An electron around a charged core in a spherical shell with a Neumann wall: local-energy bounds

In effective atomic units, H = −½∇² − 2/r acts in the 3D continuum region 1 < r < 2, with ∂ψ/∂r = 0 at r = 1 and ψ = 0 at r = 2. Bound E, the second level with ℓ = 0, from both sides. Levels are counted within that sector.

Bounds, including intermediate ones, are rounded outwards (lower ones down, upper ones up). Gaps and shortfalls come from the printed numbers.

Since −2/r ≥ −2, and the second level without it is at least 12.06, E ≥ 10.06.

Put r = 1 + x and write the radial function as f(x)/r. On 0 < x < 1,
  Hf = [−(1 + x)f″ − 4f]/(2 + 2x).
The boundary conditions are f′(0) = f(0) and f(1) = 0. Any such f with one simple node and a bounded local energy e = Hf/f is the second eigenfunction of H − e, with eigenvalue 0, so E lies between the extremes of e. The node is put at x = 6/17. For e to stay finite, f needs f″(1) = 0 and f″(6/17) = 0.

The simplest choice is f = 142992 + 142992x − 2098512x² + 850532x³ + 2518261x⁴ − 1556265x⁵ = (1 − x)(6 − 17x)(23832 + 115188x + 24278x² − 91545x³). Then e = (302088 + 1034826x + 866894x² + 183090x³)/(23832 + 139020x + 139466x² − 67267x³ − 91545x⁴), which is least near x = 0.38 and greatest at x = 1, so 9.10 ≤ E ≤ 16.64.

Degree 6 allows:
  f = (1 − x)(6 − 17x)(216 + 1044x + 1068x² − 2777x³ + 1054x⁴) = 1296 + 1296x − 13932x² − 23478x³ + 88351x⁴ − 71451x⁵ + 17918x⁶,
  f′ = 1296 − 27864x − 70434x² + 353404x³ − 357255x⁴ + 107508x⁵,
  f″ = −27864 − 140868x + 1060212x² − 1429020x³ + 537540x⁴,
  (2 + 2x)·Hf = 22680 + 163548x − 863616x² + 462720x³ + 538076x⁴ − 251736x⁵ − 71672x⁶,
  e = (1890 + 20874x + 2694x² − 10256x³ − 2108x⁴)/(216 + 1260x + 2112x² − 1709x³ − 1723x⁴ + 1054x⁵).
Expand both polynomials in x^j(1 − x)^(5 − j):
j | numerator | denominator | ratio
0 | 1890 | 216 | 8.75
1 | 30324 | 2340 | 12.96
2 | 105090 | 9312 | 11.29
3 | 141970 | 14347 | 9.90
4 | 78408 | 7315 | 10.72
5 | 13094 | 1210 | 10.82
The denominators are positive, so f has no other zero and e is a weighted mean of the ratios. Rows 0 and 1 prove 8.75 ≤ E ≤ 12.96. Subdivision sharpens that to 8.75 ≤ E ≤ 11.36, with e least at x = 0.

Degree 8 does better:
  f = (1 − x)(6 − 17x)(576 + 2784x + 1672x² − 3080x³ − 3783x⁴ + 4611x⁵ − 1207x⁶) = 3456 + 3456x − 44208x² − 9608x³ + 76566x⁴ + 62315x⁵ − 177606x⁶ + 106148x⁷ − 20519x⁸,
  f′ = 3456 − 88416x − 28824x² + 306264x³ + 311575x⁴ − 1065636x⁵ + 743036x⁶ − 164152x⁷,
  f″ = −88416 − 57648x + 918792x² + 1246300x³ − 5328180x⁴ + 4458216x⁵ − 1149064x⁶,
  (2 + 2x)·Hf = 74592 + 132240x − 684312x² − 2126660x³ + 3775616x⁴ + 620704x⁵ − 2598728x⁶ + 724472x⁷ + 82076x⁸,
  e = (6216 + 34848x + 58946x² − 49998x³ − 44038x⁴ + 24574x⁵ + 2414x⁶)/(576 + 3360x + 4456x² − 1408x³ − 6863x⁴ + 828x⁵ + 3404x⁶ − 1207x⁷).
Expand both polynomials in x^j(1 − x)^(7 − j):
j | numerator | denominator | ratio
0 | 6216 | 576 | 10.792
1 | 78360 | 7392 | 10.601
2 | 398570 | 36712 | 10.857
3 | 985012 | 91432 | 10.773
4 | 1259950 | 119425 | 10.550
5 | 835188 | 78847 | 10.593
6 | 266786 | 25311 | 10.540
7 | 32962 | 3146 | 10.477
Rows 7 and 2 prove 10.477 ≤ E ≤ 10.857.

The next level in the sector is Δ ≈ 19.8 higher. Polynomials that share a numerical solution's node, near x = 0.3544, are fitted to flatten e about its energy. Checked exactly, they give:
degree | lower | upper | gap/Δ | seconds
7 | 10.45 | 10.83 | 0.019 | 0.01
9 | 10.6366 | 10.6466 | 5.1e-4 | 0.02
11 | 10.64181 | 10.64198 | 8.6e-6 | 0.03
13 | 10.6418981 | 10.6418999 | 9.1e-8 | 0.04

At E ≈ 10.642 the eigenfunction's series begins 1 + x − 12.6x² − 3.55x³ + 26.6x⁴ + 1.96x⁵, and f/3456 begins 1 + x − 12.8x² − 2.78x³ + 22.2x⁴ + 18.0x⁵. The printed f of degree 8 has ⟨r⟩ ≈ 1.468, against 1.467 for the eigenfunction (both uncertified). Its bounds are 0.019 Δ apart, while its mean energy is only 6.9e-6 Δ below E (from unrounded values). With the node held at 6/17, the fit of degree 13 gives only 10.56 ≤ E ≤ 10.77, a gap of 0.011 Δ. The comparison bound falls short of the best upper bound by 0.029 Δ (potential's minimum).

Local-energy bounds on the lowest level at four values of ℓ:
ℓ | lower | upper
0 | 0.519 | 0.520
1 | 1.126 | 1.127
2 | 2.320 | 2.321
3 | 4.066 | 4.067
So E lies above the lowest levels of ℓ = 0, 1, 2 and 3.